The fourth gap of the optical superlattice −10 cos 2x − 12 cos 4x + 12 cos 10x

An atom on the infinite line has H = −d²/dx² + V with V = −10 cos 2x − 12 cos 4x + 12 cos 10x, of period π, in recoil units. Bound the gap between bands 4 and 5.

Bounds are rounded outwards (lower ones down, upper ones up). Percentages, and bounds on the gap for this V, come from the printed numbers.

V is even, so by Floquet theory gap n lies between the levels aₙ and bₙ that grow out of cos nx and sin nx. Here they are a₄ and b₄, of period π. Subdividing the period proves V ≥ v = −25.1, against −34 from the amplitudes alone.

a₄ is the third level among 1, cos 2x, cos 4x, …, where
V × 1 = −10 cos 2x − 12 cos 4x + 12 cos 10x
V cos 2x = −5 − 6 cos 2x − 5 cos 4x − 6 cos 6x + 6 cos 8x + 6 cos 12x
V cos 4x = −6 − 5 cos 2x + cos 6x − 6 cos 8x + 6 cos 14x
V cos 6x = −6 cos 2x + cos 4x − 5 cos 8x − 6 cos 10x + 6 cos 16x
V cos 8x = 6 cos 2x − 6 cos 4x − 5 cos 6x − 5 cos 10x − 6 cos 12x + 6 cos 18x
Twice the mean of f(H − E)g, for f and g up to cos 8x, is the matrix

  [−2E, −10, −12, 0, 0]
  [−10, −2 − E, −5, −6, 6]
  [−12, −5, 16 − E, 1, −6]
  [0, −6, 1, 36 − E, −5]
  [0, 6, −6, −5, 64 − E]

At E = 19.03 its pivots in Gaussian elimination (exact in sign) are −38.1, −18.4, 0.939, 16.2 and −0.648. As three are negative, min–max gives a₄ < 19.03. On the omitted waves H − E ≥ q² + v − E, where q ≥ 10 is the wave number. So the Schur complement is at least the matrix minus Σ uuᵀ/(q² + v − E), with u each wave's column of couplings. For the lower bound take E = 18.55:

omitted | u | denominator
cos 10x | (12, 0, 0, −6, −5) | 100 − 25.1 − 18.55 = 56.35
cos 12x | (0, 6, 0, 0, −6) | 144 − 25.1 − 18.55 = 100.35
cos 14x | (0, 0, 6, 0, 0) | 196 − 25.1 − 18.55 = 152.35
cos 16x | (0, 0, 0, 6, 0) | 256 − 25.1 − 18.55 = 212.35
cos 18x | (0, 0, 0, 0, 6) | 324 − 25.1 − 18.55 = 280.35

The entries that change are
(1, 1): −37.1 − 144/56.35 ≈ −39.6555
(1, 4): 0 + 72/56.35 ≈ 1.2777
(1, 5): 0 + 60/56.35 ≈ 1.0648
(2, 2): −20.55 − 36/100.35 ≈ −20.9087
(2, 5): 6 + 36/100.35 ≈ 6.3587
(3, 3): −2.55 − 36/152.35 ≈ −2.7863
(4, 4): 17.45 − 36/56.35 − 36/212.35 ≈ 16.6416
(4, 5): −5 − 30/56.35 ≈ −5.5324
(5, 5): 45.45 − 25/56.35 − 36/100.35 − 36/280.35 ≈ 44.5192

The pivots become −39.7, −18.4, 1.06, 17.3 and 0.469. As only two are negative, a₄ ≥ 18.55.

b₄ is the second level among sin 2x, sin 4x, sin 6x, …, where
V sin 2x = 6 sin 2x − 5 sin 4x − 6 sin 6x − 6 sin 8x + 6 sin 12x
V sin 4x = −5 sin 2x − 11 sin 6x − 6 sin 8x + 6 sin 14x
V sin 6x = −6 sin 2x − 11 sin 4x − 5 sin 8x − 6 sin 10x + 6 sin 16x
V sin 8x = −6 sin 2x − 6 sin 4x − 5 sin 6x − 5 sin 10x − 6 sin 12x + 6 sin 18x
V sin 10x = −6 sin 6x − 5 sin 8x − 5 sin 12x − 6 sin 14x + 6 sin 20x
Up to sin 10x the matrix is

  [10 − E, −5, −6, −6, 0]
  [−5, 16 − E, −11, −6, 0]
  [−6, −11, 36 − E, −5, −6]
  [−6, −6, −5, 64 − E, −5]
  [0, 0, −6, −5, 100 − E]

At E = 17.3 its pivots are −7.30, 2.12, 1.29, 20.1 and −2.74. As two are negative, b₄ < 17.3. For the lower bound take E = 16.99:

omitted | u | denominator
sin 12x | (6, 0, 0, −6, −5) | 144 − 25.1 − 16.99 = 101.91
sin 14x | (0, 6, 0, 0, −6) | 196 − 25.1 − 16.99 = 153.91
sin 16x | (0, 0, 6, 0, 0) | 256 − 25.1 − 16.99 = 213.91
sin 18x | (0, 0, 0, 6, 0) | 324 − 25.1 − 16.99 = 281.91
sin 20x | (0, 0, 0, 0, 6) | 400 − 25.1 − 16.99 = 357.91

The entries that change are
(1, 1): −6.99 − 36/101.91 ≈ −7.3433
(1, 4): −6 + 36/101.91 ≈ −5.6467
(1, 5): 0 + 30/101.91 ≈ 0.2944
(2, 2): −0.99 − 36/153.91 ≈ −1.2239
(2, 5): 0 + 36/153.91 ≈ 0.2339
(3, 3): 19.01 − 36/213.91 ≈ 18.8417
(4, 4): 47.01 − 36/101.91 − 36/281.91 ≈ 46.5290
(4, 5): −5 − 30/101.91 ≈ −5.2944
(5, 5): 83.01 − 25/101.91 − 36/153.91 − 36/357.91 ≈ 82.4302

The pivots become −7.34, 2.18, 1.82, 20.1 and 17.3. As only one is negative, b₄ ≥ 16.99.

So 1.25 ≤ a₄ − b₄ ≤ 2.04. With other numbers of waves in each sector:

waves | b₄ | a₄ | uncertainty/gap | time
3 | [16.97, 17.36] | [10.8, 19.9] | 585% | 2 ms
4 | [16.98, 17.33] | [17.8, 19.8] | 145% | 2 ms
5 | [16.99, 17.30] | [18.55, 19.03] | 49% | 2 ms
6 | [17.04, 17.16] | [18.65, 18.85] | 20% | 2 ms
7 | [17.0573, 17.0643] | [18.65, 18.84] | 12% | 2 ms
8 | [17.05790, 17.05852] | [18.6803, 18.6840] | 0.27% | 2 ms
9 | [17.05792, 17.05812] | [18.6803, 18.6840] | 0.24% | 3 ms
10 | [17.05792, 17.05807] | [18.68059, 18.68090] | 0.028% | 2 ms
11 | [17.057935, 17.057969] | [18.680612, 18.680682] | 0.0064% | 3 ms
12 | [17.0579370, 17.0579385] | [18.680613, 18.680669] | 0.0035% | 3 ms
13 | [17.05793712, 17.05793724] | [18.68061562, 18.68061626] | 4.7×10⁻⁵% | 3 ms

The gap therefore lies in [1.62267838, 1.62267914].

Perturbatively, a₄ − b₄ is about twice the amplitude for scattering from wave number −4 to 4. Keeping only forward steps:
−4 → −2 → 0 → 2 → 4: (−5)×(−5)×(−5)×(−5)/(12×16×12) ≈ 0.27127
−4 → −2 → 0 → 4: (−5)×(−5)×(−6)/(12×16) ≈ −0.78125
−4 → −2 → 2 → 4: (−5)×(−6)×(−5)/(12×12) ≈ −1.0417
−4 → 0 → 2 → 4: (−6)×(−5)×(−5)/(16×12) ≈ −0.78125
−4 → 0 → 4: (−6)×(−6)/16 ≈ 2.2500
Twice their sum is about −0.166, with the wrong sign.

Changing one amplitude:

amplitude of cos 10x | a₄ − b₄
−12 | [−1.83, −1.82]
0 | [−0.115, −0.114]
6 | [0.874, 0.875]
12 | [1.62, 1.63]
24 | [1.99, 2.00]
36 | [1.54, 1.55]

The change of sign proves that gap 4 closes for some amplitude between 0 and 6.